Ground-state bootstrap of a soft mode with three components

On the whole of ℝ³, with ħ = 1, H = ½(p_x² + p_y² + p_z²) + V and
  V = 2(x² + y² + z²) + 0.25(x² + y² + z²)² − 0.5(x²y² + x²z² + y²z²) + xyz.
Bound the ground energy E₀ on both sides.

Bounds, including derived ones, are rounded outwards (lower ones down, upper ones up). Widths and growth factors come from the printed numbers, and keep two significant digits.

Expanded, V = 0.25x⁴ + 0.25y⁴ + 0.25z⁴ + xyz + 2x² + 2y² + 2z². The ground state is invariant under (y, z) → (−y, −z), (x, z) → (−x, −z), (y, z) → (z, y) and (x, y) → (y, x). The partial derivatives of V are
  V_x = x³ + yz + 4x
  V_y = y³ + xz + 4y
  V_z = z³ + xy + 4z
Stationarity, ⟨[H, O]⟩ = 0, gives
  O = xp_x: ⟨p_x²⟩ = ⟨x⁴⟩ + ⟨xyz⟩ + 4⟨x²⟩
So E₀ = ⟨ε⟩, with ε = 0.75x⁴ + 0.75y⁴ + 0.75z⁴ + 2.5xyz + 4x² + 4y² + 4z².

Every state has ⟨O†O⟩ ≥ 0, and the ground state also has ⟨O†[H, O]⟩ ≥ 0, as O cannot lower its energy. For O = ∂_x + W, with a polynomial W, these are ⟨P⟩ ≥ 0 and ⟨N⟩ ≥ 0, where
  P = xV_x + W² − W_x, N = ½V_xx − 2WV_x + 0.5|∇W|², and likewise in the other variables.

From below:
  O = ∂_x + 2.1x + 0.16yz: P₁ = x⁴ + 0.0256y²z² + 1.672xyz + 8.41x² − 2.1
  O = ∂_y + 2.1y + 0.16xz: P₂ = 0.0256x²z² + y⁴ + 1.672xyz + 8.41y² − 2.1
  O = ∂_z + 2.1z + 0.16xy: P₃ = 0.0256x²y² + z⁴ + 1.672xyz + 8.41z² − 2.1
  ε − 0.49P₁ − 0.49P₂ − 0.49P₃ = 0.26x⁴ − 0.012544x²y² − 0.012544x²z² + 0.26y⁴ − 0.012544y²z² + 0.26z⁴ + 0.04216xyz − 0.1209x² − 0.1209y² − 0.1209z² + 3.087
This equals 3.034 + Σ vᵀGv, where the positive pivots of G's Gaussian elimination show that it is a sum of squares:
  v = (z², y², x², 1), G = [0.26, −0.027272, −0.006272, −0.06045; −0.027272, 0.26, −0.006272, −0.06045; −0.006272, −0.006272, 0.26, −0.06595; −0.06045, −0.06045, −0.06595, 0.053], pivots ≈ 0.26, 0.26, 0.26, 0.0032
  v = (yz, x), G = [0.042, 0.02108; 0.02108, 0.011], pivots ≈ 0.042, 4.2×10⁻⁴
Hence E₀ ≥ 3.034.

From above:
  O = ∂_x + 2.2x: N₄ = −4.4x⁴ − 4.4xyz − 16.1x² + 4.42
  O = ∂_y + 2.2y: N₅ = −4.4y⁴ − 4.4xyz − 16.1y² + 4.42
  O = ∂_z + 2.2z: N₆ = −4.4z⁴ − 4.4xyz − 16.1z² + 4.42
  −ε − 0.25N₄ − 0.25N₅ − 0.25N₆ = 0.35x⁴ + 0.35y⁴ + 0.35z⁴ + 0.8xyz + 0.025x² + 0.025y² + 0.025z² − 3.315
This equals −3.34 + Σ vᵀGv:
  v = (z², y², x², 1), G = [0.35, −0.198, 0, −0.039; −0.198, 0.35, −0.198, 0.0125; 0, −0.198, 0.35, −0.039; −0.039, 0.0125, −0.039, 0.025], pivots ≈ 0.35, 0.24, 0.19, 0.0084
  v = (yz, x), G = [0.396, 0.2; 0.2, 0.103], pivots ≈ 0.40, 0.0020
  v = (xy, z), G = [0.396, 0.2; 0.2, 0.103], pivots ≈ 0.40, 0.0020
Hence E₀ ≤ 3.34.

Give weight 1 to x, y and z and weight 2 to each momentum. Both conditions, for all O up to a total weight, and stationarity, for products of two such O, form a semidefinite program in the moments. Its least and greatest ⟨H⟩ bound E₀, and its duals are checked exactly. The width between the bounds is relative to the zero-point energy, E₀ − min V ≈ 3.13.

constraints | free moments | lower | upper | width | seconds
⟨V⟩ with position moments only | 4 | −0.0001 | none | — | 0.02
weight 2, without ⟨O†[H, O]⟩ ≥ 0 | 4 | 3.043 | none | — | 0.03
weight 2 (13 operators) | 5 | 3.043 | 3.27 | 0.073 | 0.04
weight 3 (32 operators) | 12 | 3.12606 | 3.1284 | 7.5×10⁻⁴ | 0.1
weight 4 (71 operators) | 21 | 3.12617624 | 3.1261798 | 1.1×10⁻⁶ | 0.2
weight 5 (140 operators) | 38 | 3.12617638 | 3.12617639 | 3.2×10⁻⁹ | 0.8

Trial states give E₀ ≤ 3.1281 (Hartree product) and E₀ ≤ 3.12617639 (24 oscillator states a variable). The bootstrap's upper bound passes the first at weight 4.

With constraints left out at weight 3, each bound's distance from the opposite end of the best interval, [3.12617638, 3.12617639], grows by the factor in brackets:

restriction | lower | upper
momenta appear in no product | 3.1251 (×9.2) | 3.24 (×51)
no O above weight 2 mixes variables | 3.12581 (×3.1) | 3.138 (×5.3)
no O above weight 2 mixes three variables | 3.12605 (×1.1) | 3.1284 (×1.0)
⟨O†O⟩ only without momenta | 1.83 (×11000) | 3.227 (×45)
⟨O†O⟩ only to weight 2 | 3.043 (×710) | 3.26 (×60)

The same constraints bound other means. The further columns are uncertified.

mean of | certified at weight 3 | a loose optimum at weight 2, without ⟨O†[H, O]⟩ ≥ 0 | Hartree product state
x² | [0.23132, 0.23185] | 0.2435 | 0.23
x²y² | [0.0535, 0.0555] | 0.059 | 0.053
x⁴ | [0.1573, 0.1606] | 0.05927 | 0.16
p_x² | [1.0807, 1.0821] | 1.03 | 1.08

The loose optimum has ⟨x⁴⟩/⟨x²⟩² = 1.00, as if |x| took a single value, while the true ratio is in [2.926, 3.002]. The variance of x is at least 0.231, so the dipole sum rule makes its polarizability at least 4 × 0.231² ≥ 0.213. The harmonic approximation min V + ½Σω, with min V ≈ 0 and ω ≈ 2, 2, 2, gives 3, which is provably too low.